Certified correlations of the spin-(½, ½, 1) Heisenberg branched chain

Each cell n ∈ ℤ has spins aₙ, bₙ and cₙ of lengths ½, ½ and 1 (ħ = 1), and

H = Σₙ [aₙ·cₙ + cₙ·aₙ₊₁ + 2 aₙ·bₙ].

Bound the mean of O = aₙ·bₙ, averaged over n, in every ground state, and then other correlations.

Bounds, including those on probabilities, are rounded outwards (lower ones down, upper ones up). Widths and probabilities come from the printed bounds.

The spectrum of O runs from −0.75 to 0.25. A matrix-product state of bond dimension χ = 32 has energy at most U = −2.1663 per cell. A ground state of H is a trial state for H + tΣₙO, so if that operator's energy is at least L(t), then t⟨O⟩ ≥ L(t) − U.

For t = 0.5, that operator is the sum of the translates of

K = a₂·c₂ + c₁·a₂ + 2.5 a₂·b₂.

For total spin 2, with c₁ + a₂ and c₁ + a₂ + b₂ of lengths (½, 1), (3/2, 1) or (3/2, 2), the matrix is [[−11/8, √2, √2/2], [√2, −1/8, −1/4], [√2/2, −1/4, 7/8]]. The sectors of K begin at −1.875 for total spin 0, −2.100 for 1, −(7 + 4√10)/8 ≈ −2.4561 for 2 and 1.625 for 3. So ⟨O⟩ ≥ (−2.457 + 2.1663)/0.5 ≥ −0.582.

For t = −0.5, take

K = a₂·c₂ + c₁·a₂ + 1.5 a₂·b₂.

For total spin 2, with c₁ + a₂ and c₁ + a₂ + b₂ of lengths (½, 1), (3/2, 1) or (3/2, 2), the matrix is [[−31/24, 2√2/3, √2/2], [2√2/3, 7/24, −1/4], [√2/2, −1/4, 5/8]]. The sectors of K begin at −1.125 for total spin 0, −1.491 for 1, −(5 + 4√7)/8 ≈ −1.948 for 2 and 1.375 for 3. So ⟨O⟩ ≤ (−1.948 + 2.1663)/(−0.5) ≤ −0.436.

Averaged over translations, any state's density matrix on the consecutive sites a₁, b₁, c₁, a₂, b₂, c₂, a₃, b₃, c₃ (written a₁…c₃) has equal marginals on its first and last six spins. Minimizing the energy over all such matrices, at round values of t picked with hindsight from the optimization below, gives:

t | L(t) | ⟨O⟩
−0.2 | −2.0650 | ≤ −0.506
−0.1 | −2.1154 | ≤ −0.509
−0.05 | −2.1412 | ≤ −0.502
0.05 | −2.1935 | ≥ −0.544
0.1 | −2.2202 | ≥ −0.539
0.2 | −2.2742 | ≥ −0.540

With t optimized for each side (in places only coarsely), and shown rounded, the interval closes as follows. Each row rests on separate certificates, which are not printed. Widths are fractions of the operator's spectral range.

best cluster tried of each length, by L(0) | L(0) | best t found (lower, upper) | ⟨O⟩ | width | time
c₁…c₂ | −2.187 | 0.66, −0.51 | −0.579 to −0.436 | 14% | 0.2 s
b₁…c₂ | −2.187 | 0.63, −0.60 | −0.579 to −0.445 | 13% | 0.1 s
a₁…c₂ | −2.180 | 0.50, −0.42 | −0.570 to −0.455 | 12% | 0.2 s
c₁…c₃ | −2.1707 | 0.28, −0.25 | −0.554 to −0.489 | 6.5% | 0.3 s
c₁…a₄ | −2.1674 | 0.13, −0.129 | −0.540 to −0.507 | 3.3% | 0.7 s
a₁…c₃ | −2.16716 | 0.12, −0.116 | −0.538 to −0.509 | 2.9% | 2 s

Without any U, a₁…c₃ allows −0.75 to 0.25; with U = −1.49999 (χ = 1), −0.75 to −0.018; with U = −2.1636 (χ = 2), −0.553 to −0.493.

The same method bounds other means. The last two columns, from the density matrix that gives L(0) and from the trial state, are uncertified.

operator | spectral range | proved on a₁…c₃ | width | at L(0) | trial state
aₙ·cₙ | 1.5 | −0.583 to −0.537 | 3.1% | −0.560 | −0.558
aₙ·bₙ | 1 | −0.538 to −0.509 | 2.9% | −0.524 | −0.525
bₙ·cₙ | 1.5 | 0.436 to 0.454 | 1.2% | 0.445 | 0.445
bₙ·aₙ₊₁ | 1 | −0.157 to −0.128 | 2.9% | −0.142 | −0.140
aₙ·aₙ₊₁ | 1 | 0.125 to 0.147 | 2.2% | 0.137 | 0.133
bₙ·bₙ₊₁ | 1 | 0.147 to 0.168 | 2.1% | 0.157 | 0.156
cₙ·cₙ₊₁ | 3 | 0.931 to 0.955 | 0.80% | 0.944 | 0.937
bₙ·cₙ₊₁ | 1.5 | 0.356 to 0.385 | 1.9% | 0.372 | 0.363
cₙ·aₙ₊₂ | 1.5 | −0.346 to −0.296 | 3.3% | −0.323 | −0.305

These averages over n have consequences. The spins aₙ and cₙ are entangled for at least some n, as −0.537 < −0.5, the limit for separable states. The spins aₙ and bₙ are entangled for at least some n, as −0.509 < −0.25, and form a singlet with mean probability 75.9 to 78.8%.